Ground-state conditions on ⟨XX⟩ for the spin-1/2 anisotropic XY model in a field on the plaquette square lattice, J = (1, −1), η = −0.5, h = 1.5

Spins 1/2 with Pauli matrices X, Y, Z sit on the infinite plaquette square lattice. Its 2D cell has four sites (A1 to A4), and A2(0,−1) is A2 shifted by (0,−1) cells. Each cell's eight bonds form two symmetry classes:
class 1, J₁ = 1: A1–A2, A1–A4, A2–A3, A3–A4 (making squares)
class 2, J₂ = −1: A1–A2(0,−1), A1–A4(−1,0), A2–A3(−1,0), A3–A4(0,1) (making squares)
H = Σ J (XᵢXⱼ + η YᵢYⱼ) − h Σ Zᵢ counts each bond once, with η = −0.5 and h = 1.5. Bound x₂, the mean of ⟨XX⟩ over the class-2 bonds, from both sides, for every periodic state that has the least energy per site, e.

Bounds and ranges are rounded outwards (lower ends down, upper ends up), and a tiny safety margin can shift even round values. Widths and percentages come from the printed numbers.

Let x₁, x₂ be the means of ⟨XX⟩ over each class, y₁, y₂ those of ⟨YY⟩ over each class and m that of ⟨Z⟩ over the sites. Then e = x₁ − x₂ − 0.5 y₁ + 0.5 y₂ − 1.5 m. A ground state is stationary, ⟨[H, O]⟩ = 0 for any local O. It is also stable, ⟨P†[H, P]⟩ ≥ 0, as no local operator P can lower its energy (Bratteli–Kishimoto–Robinson). Both conditions are linear in the state, so they survive averaging over symmetries.

Call A1 site 0 and its neighbours A2, A4, A2(0,−1), A4(−1,0) sites 1 to 4. Then
  [H, X₀]/2i = −1.5 Y₀ + 0.5 Z₀Y₁ + 0.5 Z₀Y₂ − 0.5 Z₀Y₃ − 0.5 Z₀Y₄
  [H, Y₀]/2i = 1.5 X₀ + Z₀X₁ + Z₀X₂ − Z₀X₃ − Z₀X₄
For P = aX₀ + ibY₀, stability reads a²(1.5 m + y₁ − y₂) + 2ab(−1.5) + b²(1.5 m − 2x₁ + 2x₂) ≥ 0 for all real a and b. In particular a = ±b gives 3m + y₁ − y₂ − 2x₁ + 2x₂ − 3 ≥ 0 and 3m + y₁ − y₂ − 2x₁ + 2x₂ + 3 ≥ 0.
Stationarity of Y₀X₁, with equivalent strings merged and A3 as site 5, A1(0,1) as site 6 and A3(−1,0) as site 7, is
  1.5 m + 1.5 x₁ − 1.5 y₁ + 0.5 ⟨Y₀Z₁Y₅⟩ − 0.5 ⟨Y₀Z₁Y₆⟩ − 0.5 ⟨Y₀Z₁Y₇⟩ + ⟨Z₀X₁X₂⟩ − ⟨Z₀X₁X₃⟩ − ⟨Z₀X₁X₄⟩ = 0.

Any state bounds e from above. These repeat a unit along the given cell vectors, perhaps with commuting or disjoint gates on top, so that interval arithmetic can evaluate them on the infinite lattice.
optimized unit | repeated by | e ≤
eight unentangled spins | (1,1) (1,−1) | −2.2812
eight spins with 16 commuting gates exp(−iθSᶻSᶻ), one a bond, in local axes | (1,1) (1,−1) | −2.3492
one 16-site cluster | (2,0) (0,2) | −2.3342
one 16-site cluster joined by three 4-site gates | (2,0) (0,2) | −2.3539

The matrix ⟨P†Q⟩ over any list of operators is positive semidefinite in every state. A ground state averaged over symmetries keeps its energy, so entries can be equated under translations and 8 point operations, and many vanish or coincide by spin symmetries and time reversal. Optimizing over the remaining entries, or moments, is a semidefinite program, whose dual certificate is verified in interval arithmetic. The list is centred on A1, with 1 included, and reach is the sum of an operator's sites' distances from the centre, in bonds. This positivity uses X, Y, Z to reach 2 (39); H's own bond strings to reach 3 (32); other Pauli strings on bonds to reach 1 (28); products of spins two steps apart to reach 2 (126). Stability uses X, Y, Z to reach 2 (39); bond strings to reach 1 (36). The equations come from those short products O of two listed operators whose commutator needs no new moment. Each row minimizes and maximizes x₂, and also e where no trial energy is assumed.
row | constraints | moments | equations | x₂ | width, of the possible 2 | e | seconds for x₂
1 | positivity, and e at most the unentangled state's | 1021 | 0 | 0.493 to 0.946 | 23% | ≥ −2.3758 | 2
2 | positivity, and e at most the best trial state's | 1021 | 0 | 0.656 to 0.874 | 11% | ≥ −2.3758 | 2
3 | positivity and stationarity, with no trial state | 1021 | 25 | −0.901 to 0.901 | 90% | −2.3751 to 2.3751 | 2
4 | row 3, and stability for P on one site | 1021 | 25 | −0.076 to 0.880 | 48% | −2.3751 to −1.4999 | 2
5 | row 3, and stability for sums of one-site operators | 1113 | 40 | 0.026 to 0.849 | 41% | −2.3751 to −1.5114 | 2
6 | row 5, with bond strings in those sums | 1455 | 100 | 0.261 to 0.814 | 28% | −2.3751 to −1.9974 | 3
7 | row 6 without stationarity | 1455 | 0 | 0.209 to 0.821 | 31% | −2.3757 to −1.9790 | 3
8 | row 6, and e at most the best trial state's | 1455 | 100 | 0.710 to 0.814 | 5.2% | ≥ −2.3751 | 6
9 | row 8 with longer lists | 3342 | 165 | 0.761 to 0.808 | 2.4% | ≥ −2.3632 | 36

Row 9 takes X, Y, Z to reach 3 (75); other Pauli strings on bonds to reach 3 (112); three-spin products to reach 2 (162) for positivity. The trial energy alone (row 2) leaves a window of 0.218, stability and stationarity alone (row 6) leave 0.553, and together (row 8) they leave 0.104. With no wavefunction at all, the conditions prove e ≤ −1.9974, which is weaker than even the unentangled state.

The rows' certificates aren't printed. Row 9 gives the best lower bound on e, and a trial state the best upper one. So −2.3632 ≤ e ≤ −2.3539, which is 0.0727 to 0.0820 below the unentangled state's −2.2812. Diagonalizing 16 sites with periods (2,0) (0,2) gives an uncertified −2.3570.
The result is 0.761 ≤ x₂ ≤ 0.808, from row 9. The unentangled state has 0.859, which is ruled out, and the best trial state has 0.802. Row 8 also bounds other symmetry-averaged means:
mean | proved range
x₁ | −0.814 to −0.710
y₁ | 0.104 to 0.189
y₂ | −0.189 to −0.104
XX on A1–A3 (2 steps apart) | 0.637 to 0.791
XX on A1–A3(−1,0) (2 steps apart) | −0.789 to −0.650
XX on A1–A2(1,0) (3 steps apart) | 0.616 to 0.810

At other fields, row 6 needs no trial state to give:
h | x₂ | e | width of e's range, relative to its lower end
0.5 | −0.134 to 0.964 | −2.0840 to −0.7079 | 66%
1 | 0.154 to 0.908 | −2.1914 to −1.4824 | 32%
2 | 0.268 to 0.682 | −2.6393 to −2.4446 | 7.4%
2.5 | 0.247 to 0.518 | −2.9828 to −2.8902 | 3.1%
3.5 | 0.198 to 0.261 | −3.8256 to −3.8039 | 0.57%